Ground-state bootstrap of two coupled Kerr oscillators with two-photon driving

Bosonic modes a and b have, with no cut-off on the number of quanta,
  H = a†²a² − 3a†a − (a†² + a²) + b†²b² − 3b†b − (b†² + b²) + 2(a†b + b†a).
Bound its lowest eigenvalue E₀ on both sides.

Bounds, including derived ones, are rounded outwards (lower ones down, upper ones up). Widths and growth factors come from the printed numbers, and keep two significant digits.

Means are taken in a ground state, averaged over (a, b) → (−a, −b), (a, b) → (b, a) and complex conjugation, so they are real. The equations of motion are
  [a, H] = 2a†a² − 2a† − 3a + 2b
  [b, H] = 2b†b² + 2a − 2b† − 3b
Stationarity, ⟨[O, H]⟩ = 0, gives
  O = a²: 4⟨a†a³⟩ − 4⟨a²⟩ − 4⟨a†a⟩ + 4⟨ab⟩ − 2 = 0
  O = ab: 2⟨a†a²b⟩ + 2⟨b†ab²⟩ + 2⟨a²⟩ − 6⟨ab⟩ − 4⟨b†a⟩ + 2⟨b²⟩ = 0
  O = b²: 4⟨b†b³⟩ + 4⟨ab⟩ − 4⟨b²⟩ − 4⟨b†b⟩ − 2 = 0
No operator lowers the ground energy, so ⟨O†[H, O]⟩ ≥ 0:
  O = a: −2⟨a†²a²⟩ + 2⟨a²⟩ + 3⟨a†a⟩ − 2⟨b†a⟩ ≥ 0
  O = a†: 2⟨a†²a²⟩ − 2⟨a²⟩ + ⟨a†a⟩ + 2⟨b†a⟩ − 3 ≥ 0
  O = a†a: 4⟨a²⟩ − 2⟨b†a⟩ ≥ 0
  O = a†b: 2⟨a†²b†a²b⟩ − 2⟨a†b†²ab²⟩ − 2⟨a†b†a²⟩ − 2⟨b†a²b⟩ + 2⟨a†ab²⟩ + 4⟨a†b†ab⟩ + 2⟨b†²ab⟩ − 2⟨b†²b²⟩ − 2⟨b†a⟩ + 2⟨b²⟩ ≥ 0

By themselves, squares O†O with O above degree 2 add nothing, since their leading terms can't cancel. They count in the rows that impose both ⟨O†O⟩ ≥ 0 and ⟨O†[H, O]⟩ ≥ 0. The table has the least and greatest ⟨H⟩ that the constraints allow, for all O up to a degree, from exactly checked semidefinite duals. The width between them is relative to 1.41, the best upper bound's gain over the best coherent state, whose energy is about −24.5.

constraints | free moments | lower | upper | width | seconds
squares only | 15 | −26.10 | none | — | 0.03
both, degree 2 | 21 | −26.08 | −3.77 | 16 | 0.09
both, degree 3 | 44 | −25.928 | −17.31 | 6.1 | 0.2
both, degree 4 | 78 | −25.90716 | −25.861 | 0.033 | 1
both, degree 5 | 125 | −25.90704076 | −25.907015 | 1.8×10⁻⁵ | 8
both, degree 6 | 187 | −25.90704071 | −25.907020 | 1.5×10⁻⁵ | 59

A trial state with 30 oscillator states a mode gives E₀ ≤ −25.90704070. With constraints left out at degree 4, each bound's distance from the opposite end of the best interval, [−25.90704071, −25.90704070], grows by the factor in brackets:

restriction | lower | upper
O above degree 2 only annihilates | −26.001 (×790) | −5.22 (×450)
O above degree 2 has at most one creation operator | −25.935 (×230) | −14.80 (×240)
no O above degree 2 mixes modes | −25.9141 (×59) | −11.42 (×310)
⟨O†[H, O]⟩ ≥ 0 only to degree 3, stationarity kept | −25.90716 (×1.0) | −25.44 (×10)
⟨O†O⟩ only to degree 3 | −25.9143 (×61) | −25.51 (×8.6)

With ⟨H⟩ at most the trial state's energy, the constraints bound other means, beside uncertified values.

mean of | certified at degree 4 | an optimum with squares only
a†a | [3.71258, 3.71305] | 3.72
a†²a² | [12.1648, 12.1676] | 12.08
a†² + a² | [6.66629, 6.66708] | 6.64
a†b + b†a | [−7.31497, −7.31406] | −7.32
a†b† + ab | [−7.08968, −7.08878] | −7.06
a†b†ab | [13.5125, 13.5156] | 13.47

The best coherent state, rounded to a = −1.9 and b = 1.9, gives E₀ ≤ −24.475. The ratio ⟨a†²a²⟩/⟨a†a⟩² is in [0.8823, 0.8828], so the number distribution is narrower than Poisson's. The covariance of a†a and b†b is negative, in [−0.2743, −0.2676].